Pairing the squares of a quadratic Hamiltonian

A particle in the plane has coordinates x, y and momenta p, q, with [x, p] = [y, q] = i. Find the lowest energy E₀ of H = (p − 4y)² + (2x + y + q)² + (3x + q)² + (3x + 3y − p)².

E₀ is rounded down, and the product state's energy is rounded up. Percentages come from the rounded numbers as printed.

Number the squared operators in order, with [Lⱼ, Lₖ] = icⱼₖ. Then Lⱼ² + Lₖ² ≥ |cⱼₖ|, the difference being (Lⱼ ± iLₖ)†(Lⱼ ± iLₖ). The pairings give
  c₁₂ = −2 − 4 = −6 and c₃₄ = −3 − 3 = −6: H ≥ 12
  c₁₃ = −3 − 4 = −7 and c₄₂ = 2 + 3 = 5: H ≥ 12
  c₁₄ = −3 and c₂₃ = 1: H ≥ 4

Rotating L₂, L₃ and L₄ keeps H, and turns the first pairing's bound into n·(e ± b) for any unit vector n, where e and b are the two columns above. A rotation of all four makes two pairs that commute with each other, so the best n is sharp. Here e + b = (−12, −2, −2) and e − b = (0, −12, −4), with squared lengths 152 and 160. So E₀ = 4√10 > 12.649.

With symmetrized products, H = 22x² + 22xy − 6xp + 10xq + 26y² − 14yp + 2yq + 2p² + 2q². The best centred product state has √(22·2 − 3²) + √(26·2 − 1²) = √35 + √51 < 13.058, which is 3.2% too high, while the best plain pairing, 12, is 5.1% too low.